Casimir bounds for Mn₈ as a triply bridged double cubane

Sites 1, 8 are Mn³⁺ (s = 2); sites 2…7 are Mn²⁺ (s = 5/2). H = Σ J Sᵢ·Sⱼ over 15 bonds (model values, cm⁻¹):
J = −4 on 1–2, 1–3, 1–4, 5–8, 6–8, 7–8
J = 3 on 2–7, 3–6, 4–5
J = 2 on 2–3, 2–4, 3–4, 5–6, 5–7, 6–7
Bound E₀, the lowest of its 1,166,400 energies, by splitting H into solvable pieces.

Bounds are rounded outwards (lower ones down, upper ones up). Gaps, the slack and its shares come from the printed numbers.

If H is a sum of pieces, E₀ is at least the sum of their lowest eigenvalues. S(A) sums the spins on the sites A, so S(A)² = Σ s(s+1) + 2Σ Sᵢ·Sⱼ. Two such spins of sizes a and b, coupled to c (written a ⊗ b → c), have S(A)·S(B) = [c(c+1) − a(a+1) − b(b+1)]/2. Images are under the 12 symmetries generated by (3 4)(5 6), (2 3)(6 7) and (1 8)(2 5)(3 6)(4 7).

Minimizing each bond, E₀ ≥ −6×4×2×(5/2) − 6×2×(5/2)×(5/2 + 1) − 3×3×(5/2)×(5/2 + 1) = −303.75. That would need S₂·S(3,4,7) = −3×8.75 = −26.25, below its minimum −21.25.

A star is a site with some of its neighbours. A linear program shares the couplings among stars:
  S₂·S(3,4,7) ≥ −(5/2)×(15/2 + 1) = −21.25; likewise S₃·S(2,4,6), S₄·S(2,3,5), S₅·S(4,6,7), S₆·S(3,5,7) and S₇·S(2,5,6)
  −4 S₁·S₂ ≥ −4×2×(5/2) = −20; likewise S₁·S₃, S₁·S₄, S₅·S₈, S₆·S₈ and S₇·S₈
  S₂·S₇ ≥ −(5/2)×(5/2 + 1) = −8.75; likewise S₃·S₆ and S₄·S₅
Pairs in several pieces get their full J: 2×1 = 2 on 2–3; 3×1 = 3 on 2–7 (and pairs equivalent by symmetry). So E₀ ≥ −6×21.25 − 6×20 − 3×8.75 = −273.75. No weights do better: ⟨Sᵢ·Sⱼ⟩ = 5 on 1–2, 1–3, 1–4, 5–8, 6–8, 7–8; −6.25 on 2–3, 2–4, 3–4, 5–6, 5–7, 6–7; −8.75 on 2–7, 3–6, 4–5 obeys all such inequalities at this energy. But it makes S(2,3,4)² = 26.25 + 2×(−3×6.25) = −11.25, below its minimum 0.75.

Adding triangles and tetrahedra:
  S(2,3,4)² ≥ (1/2)×(3/2) = 0.75; likewise S(5,6,7)²
  −4 S₁·S₂ ≥ −4×2×(5/2) = −20; likewise S₁·S₃, S₁·S₄, S₅·S₈, S₆·S₈ and S₇·S₈
  3 S₂·S₇ ≥ −3×(5/2)×(5/2 + 1) = −26.25; likewise S₃·S₆ and S₄·S₅
Subtract the squares' s(s+1) terms, 6×8.75 = 52.5. So E₀ ≥ 2×0.75 − 6×20 − 3×26.25 − 52.5 = −249.75. Bicliques such as S(1,2)·S(3,4) gain nothing.

S(A)², S(B)² and S(A)·S(B) commute, so mixed pieces are solvable too, bonded or not:
  −4 S₁·S(2,3,4) + S(2,3,4)² is least at 2 ⊗ 7/2 → 11/2: −4×7 + 15.75 = −12.25 [2 images]
  3 S₂·S₇ ≥ −3×(5/2)×(5/2 + 1) = −26.25; likewise S₃·S₆ and S₄·S₅
Subtract the squares' s(s+1) terms, 6×8.75 = 52.5. So E₀ ≥ −2×12.25 − 3×26.25 − 52.5 = −155.75.

Any state's mean energy bounds E₀ from above. A collinear state with 2, 5, 6, 8 down frustrates 1–2, 3–4, 5–6, 7–8 and gives −4×20 − 3×18.75 − 4×12.5 + 2×12.5 + 2×20 = −121.25. In a coupled state Sᵢ acts as gᵢS(A) (projection theorem), with g = 1 at first. Joining A to B adds the energy K times the product S(A)·S(B), where K = Σ J gᵢgⱼ over the bonds between them:
  Align S(1,2) to 9/2: g = 4/9 for s = 2 and 5/9 for s = 5/2, inner bonds −4×5 = −20.
  Align S(3,5) to 5: g = 1/2.
  Align S(4,6) to 5: g = 1/2.
  Align S(7,8) to 9/2: g = 4/9 for s = 2 and 5/9 for s = 5/2, inner bonds −4×5 = −20.
  S(1,2) with S(7,8), 9/2 ⊗ 9/2 → 0: product (0 − 24.75 − 24.75)/2 = −24.75, K = 3×(5/9)×(5/9) = 25/27, energy −275/12.
  S(3,5) with S(4,6), 5 ⊗ 5 → 0: product (0 − 30 − 30)/2 = −30, K = 2×2×(1/2)×(1/2) + 2×3×(1/2)×(1/2) = 2.5, energy −75.
So E₀ ≤ −2×20 − 275/12 − 75 = −1655/12, with S = 0.

method | certified E₀ | relative gap to −147.06
15 bonds | ≥ −303.75 | 107%
+ 74 stars | ≥ −273.75 | 86%
+ 10 triangles and tetrahedra | ≥ −249.75 | 70%
+ 9 bicliques | ≥ −249.75 | 70%
5 pieces as above | ≥ −155.75 | 5.9%
SDP, ⟨O†O⟩ ≥ 0 for O linear in the spins (6 moments, <0.1 s) | ≥ −179.26 | 22%
SDP, O quadratic (59 moments, 0.1 s) | ≥ −150.21 | 2.1%
collinear | ≤ −121.25 | 18%
coupled | ≤ −137.91 | 6.2%
matrix-product state (80 multiplets kept, S = 0, 1 s) | ≤ −147.06 | 0

Uncertified ⟨Sᵢ·Sⱼ⟩, averaged over images, in the matrix-product state (coupled state in brackets): 2.50 (1.67) on 1–2, −1.13 (−2.50) on 2–3, −8.17 (−7.55) on 2–7. The last split's slack, −147.06 + 155.75 = 8.69, divides among its pieces by how far their means in that state (from unrounded correlations) exceed their minima:
piece | mean | minimum | share with images
3 S₂·S₇ | −24.52 | −26.25 | 60%
−4 S₁·S(2,3,4) + S(2,3,4)² | −10.51 | −12.25 | 40%